The first gap of a non-separable two-dimensional optical lattice, without searching the zone

An atom in the infinite continuum has H = −(∂x² + ∂y²) + V, of period 2π in each coordinate, with

V = −2.5 C₁ − 3 C₂ − 0.8 C₃
C₁ = cos x
C₂ = cos y
C₃ = cos x cos y

All quantities are dimensionless, and Eₙ(k) is the nth Bloch level. Bound Δ = min E₂(k) − max E₁(k).

Bounds are rounded outwards (lower ones down, upper ones up). Percentages and bounds on Δ come from the printed numbers.

First compare with separable potentials. For factors in [−1, 1], a product falls short of 1 by at most the sum of their shortfalls, and is at most the mean of their squares. Both bounds are exact at the origin:

−1 + cos x + cos y ≤ C₃ ≤ 1/2 + (1/4) cos 2x + (1/4) cos 2y
V ≥ V₋ = −0.4 − 2.5 cos x − 0.2 cos 2x − 3 cos y − 0.2 cos 2y
V ≤ V₊ = 0.8 − 3.3 cos x − 3.8 cos y

Their bands are sums of one-dimensional bands, whose edges are periodic or antiperiodic levels. Leaving out the constants:

axis | V₋: band 1 starts above | V₋: band 2 starts above | V₊: band 1 ends below
x | −1.527 | 0.535 | −2.081
y | −1.927 | 0.370 | −2.487

So E₁ ≤ 0.8 − 2.081 − 2.487 = −3.768 and, exciting along x, E₂ ≥ −0.4 + 0.535 − 1.927 = −1.792. That proves Δ ≥ 1.976.

Next put walls at x, y = ±π. Every Bloch state is allowed by free (Neumann) walls, and every state within hard (Dirichlet) walls obeys any Bloch condition. So at all k, E₂ is at least the second free level N₂, and E₁ at most the first hard level D₁. The box's states separate by parity. Term by term, V ≥ v = −(2.5×1 + 3×1 + 0.8×1) = −6.3.

The factor cosⁿ(x/2) vanishes on the walls, and has ⟨−∂x²⟩ = n²/(8n − 4) and ⟨cos hx⟩ = n!²/[(n − h)!(n + h)!]. The product with n = 4 and 4 has kinetic energy 4/7 + 4/7, and ⟨C₁⟩ = 4/5, ⟨C₂⟩ = 4/5 and ⟨C₃⟩ = 16/25. So D₁ ≤ −3.769, which with the bound from V₋ gives Δ ≥ 1.977.

N₂ is the least of the second all-even free level and the other parities' lowest ones.

In large bases of sines and cosines, Ritz's method and a Schur complement, with V ≥ −6.3 on the omitted functions, give:

walls | first function | its energy | lowest level | second level
free | 1 | 0 | [−3.800, −3.799] | [0.136, 0.137]
free | sin(y/2) | 1.75 | [−1.395, −1.394] | –
free | sin(x/2) | 1.5 | [−1.59097, −1.59096] | –
free | sin(x/2) sin(y/2) | 3.05 | [0.672, 0.673] | –
hard | cos(x/2) cos(y/2) | −2.45 | [−3.79760, −3.79759] | –

So N₂ ≥ −1.59097, from the sin(x/2) level, D₁ ≤ −3.79759, and Δ ≥ 2.20662. Conversely, E₂ ≤ −1.59096 at k = (1/2, 0) and E₁ ≥ −3.79760 at (1/2, 1/2), so Δ ≤ 2.20664. Reflected in the walls, a box's states are Bloch states, and here the walls lose nothing within the precision. Smaller bases, with at least one function for each level, fall short of that upper bound on Δ as follows.

kinetic energy up to | free functions | N₂ ≥ | D₁ ≤ | Δ ≥ | relative shortfall | time
1 | 6 | −5.61 | −2.44 | −3.17 | 244% | 14 ms
2.5 | 13 | −4.34 | −3.55 | −0.79 | 136% | 16 ms
5 | 22 | −2.22 | −3.69 | 1.47 | 33% | 9 ms
10 | 39 | −1.618 | −3.794 | 2.176 | 1.4% | 9 ms
20 | 71 | −1.59100 | −3.79756 | 2.20656 | 0.0036% | 10 ms

Moving one pair of walls to 0 and 2π gives N₂ ≥ −3.799 and D₁ ≤ −1.59 for x; N₂ ≥ −3.799 and D₁ ≤ −1.392 for y. Each of these fails to separate the bands.